Second-order bounds on the C4–N5 π bond order in 4-hydroxybenzylideneimidazolinone

4-Hydroxybenzylideneimidazolinone, C₁₀H₈N₂O₂, has the SMILES O=C1NC=N/C1=C\c1ccc(O)cc1, whose order numbers its heavy atoms. It is held planar, with these (y, z) in Å: O1 (−1.90, −3.68), C2 (−0.74, −3.31), N3 (0.40, −4.13), C4 (1.52, −3.31), N5 (1.27, −2.04), C6 (−0.14, −1.94), C7 (−0.90, −0.82), C8 (−0.52, 0.58), C9 (0.82, 1.02), C10 (1.12, 2.37), C11 (0.10, 3.33), O12 (0.34, 4.67), C13 (−1.24, 2.91), C14 (−1.54, 1.56), H on O12 (1.30, 4.82). The other hydrogens lie on the outer bisectors, with N–H = 1.01 Å and C–H = 1.09 Å. Ĥ is the Coulomb Hamiltonian of 8 of its 16 valence π electrons (90 electrons in all are frozen) in 8 orbitals: π₅² π₆² π₇² π₈² of Hartree–Fock (RHF) in 6-31G, and the lowest 4 of the 6 virtual π combinations closest to the STO-3G space. Its rounded integrals define a finite-basis problem, not the continuum one. Energies are in Eh, with totals counted from E(RHF) = −641.683 Eh. The Fock levels are π₅ −0.445 (33% on N3), π₆ −0.369 (16% each on C10 and N5), π₇ −0.354 (31% on C13), π₈ −0.289 (19% on C6), π₉ 0.107 (27% on C7), π₁₀ 0.224 (29% on C14), π₁₁ 0.239 (22% on C11) and π₁₂ 0.270 (28% on C4). Percentages are uncertified weights of orbitals on atoms and, below, of vectors in excitations i → a of the RHF determinant (only the largest are listed).

ψ is the lowest of 1764 ¹A′ states (in Cs), and A is the C4–N5 π bond order, ½(u†v + v†u) summed over spin, for their atomic p_x orbitals u and v. Operators are projected on these states. Atomic orbitals are the valence STO-3G functions, projected on all valence π orbitals, inactive ones included, and Löwdin-orthogonalized. Enclose ⟨A⟩ in ψ with a width quadratic in the error of the trial states φ: configuration interaction truncated by excitation rank. A sharp floor under the second level may be used. Bounds are rounded outwards. Widths are taken from the printed bounds; other table entries, intermediate steps and diagnostics use unrounded values.

As exceptions, shares of the width and ratios quoted in the text come from the printed numbers. The bound s on the sine of φ's angle to ψ is rounded up.

The one-electron matrix of A has the rounded eigenvalues −0.451, 0 (×6), 0.194, and the frozen electrons add 0.587. Filling the unrounded ones from either end with 4 pairs gives A₋ = −0.32 ≤ A ≤ A₊ = 0.98. The second ¹A′ level (91% π₈ → π₉), rounded down, is β = 0.203. A verified Cholesky factorization of Ĥ − β plus a rank-one term proves that only ψ lies below it (this step needs the whole matrix, and is not timed below). Let E and a be the means in φ, r = (Ĥ − E)φ, σ = ‖r‖ and f = (A − a)φ. By Temple and Eckart, the sine of φ's angle to ψ is at most s = σ/√(σ² + (β − E)²).

For x ⊥ φ, subtracting [Ĥ, |x⟩⟨φ| − |φ⟩⟨x|] from A leaves ⟨A⟩ unchanged since ψ is an eigenstate (the hypervirial theorem). In φ, the mean becomes a′ = a − 2⟨r, x⟩ and the spread ρ = ‖f − Kx‖, where K is Ĥ − E projected off φ. Splitting ψ along and across φ then puts ⟨A⟩ between a′ ∓ 2sρ + s²(A∓ − a′ ∓ 2σ‖x‖), and solving Kx ≈ f removes the term linear in s.

CISDTQ5 has E = −0.0483 and σ = 0.007637, so s = 0.007637/√(0.007637² + 0.2513²) ≈ 0.0304. It has a = 0.83665, ‖f‖ = 0.2480 and ⟨r, f⟩ = −6.27×10⁻⁷. On f, K has mean 0.50063 and root mean square 0.53021, so the best multiple is x = (0.50063/0.53021²) f = 1.78 f, with ρ = 0.2480×√(1 − (0.50063/0.53021)²) ≈ 0.0817. With x minimizing ρ among m vectors f, Kf, …:
m | ms | ρ | ‖x‖ | a′ | 2sρ | lower | upper
0 | – | 0.248 | 0 | 0.83665 | 0.0151 | 0.820 | 0.852
1 | 8 | 0.0817 | 0.442 | 0.83666 | 0.00496 | 0.830 | 0.842
2 | 17 | 0.0361 | 0.535 | 0.83650 | 0.00219 | 0.8332 | 0.8389
4 | 28 | 0.0130 | 0.570 | 0.83663 | 0.000789 | 0.8347 | 0.8376
8 | 42 | 0.00107 | 0.580 | 0.83661 | 6.47×10⁻⁵ | 0.8354 | 0.8369
16 | 65 | 1.93×10⁻⁵ | 0.580 | 0.83661 | 1.17×10⁻⁶ | 0.8355 | 0.8368

At m = 8 the bounds are 0.83661 − 6.47×10⁻⁵ − 0.000922×(1.157 + 0.0089) and 0.83661 + 6.47×10⁻⁵ + 0.000922×(0.143 + 0.0089). The two terms in ρ are then 8.6% of the width, against 94% at m = 0. The last x is 20% π₅ → π₉, 18% π₅ → π₁₂ and 17% π₆ → π₉, and its largest contributions to a′ − a are −1.7×10⁻⁵ (π₆² π₇² π₈² → π₉² π₁₀² π₁₁²), −2.1×10⁻⁶ (π₆² π₇² π₈² → π₉ π₁₀² π₁₁² π₁₂) and −1.9×10⁻⁶ (π₅² π₆² π₈² → π₉² π₁₁² π₁₂²).

Diagonalization gives 0.8366030, from which these errors are counted. Each row uses the first m within 15% of its best width (before clipping to A's range), and the last column divides its width by 0.0181, the distance from RHF's 0.8547 to the uncertified true 0.8366 (A₋ or A₊ marks a bound no better than that):
φ | dimension | σ | s | error of a | of the last a′ | width at m = 0 | m used | lower | upper | relative width
RHF | 1 | 0.191 | 0.686 | 0.018 | 0.013 | 1.1 | 2 | 0.14 | A₊ | 46
CISD | 153 | 0.0559 | 0.219 | 0.0030 | 0.00078 | 0.29 | 8 | 0.778 | 0.848 | 3.9
CISDT | 569 | 0.0532 | 0.209 | 0.0022 | 0.00070 | 0.27 | 8 | 0.783 | 0.847 | 3.5
CISDTQ | 1195 | 0.00873 | 0.0348 | 0.00011 | 1.3×10⁻⁵ | 0.037 | 8 | 0.8351 | 0.8369 | 0.099
CISDTQ5 | 1611 | 0.00764 | 0.0304 | 5.0×10⁻⁵ | 9.9×10⁻⁶ | 0.032 | 8 | 0.8354 | 0.8369 | 0.083
CISDTQ56 | 1747 | 0.000616 | 0.00246 | 7.3×10⁻⁷ | 4.0×10⁻⁸ | 0.0026 | 16 | 0.8365960 | 0.8366041 | 0.00045

From CISD to CISDTQ56, s falls 89-fold, the plain width 110-fold and the corrected one 8600-fold. The RHF value, 0.854714901, is first excluded by CISD, and CISDTQ56 proves that correlation in this space lowers ⟨A⟩ by 0.0181108 to 0.0181190. Of the uncertified shift, −0.0181, changes of occupation (chiefly π₆ −0.031, π₇ −0.046, π₈ −0.050, π₉ +0.046 and π₁₀ +0.046) supply −0.0156. The other −0.0025 is off-diagonal, A_pq times the density matrix, with its largest terms from π₉–π₁₁ (2×0.0889×0.00975 ≈ 0.0017), π₅–π₁₂ (2×0.0985×(−0.00736) ≈ −0.0014) and π₅–π₁₁ (2×0.0699×(−0.00916) ≈ −0.0013).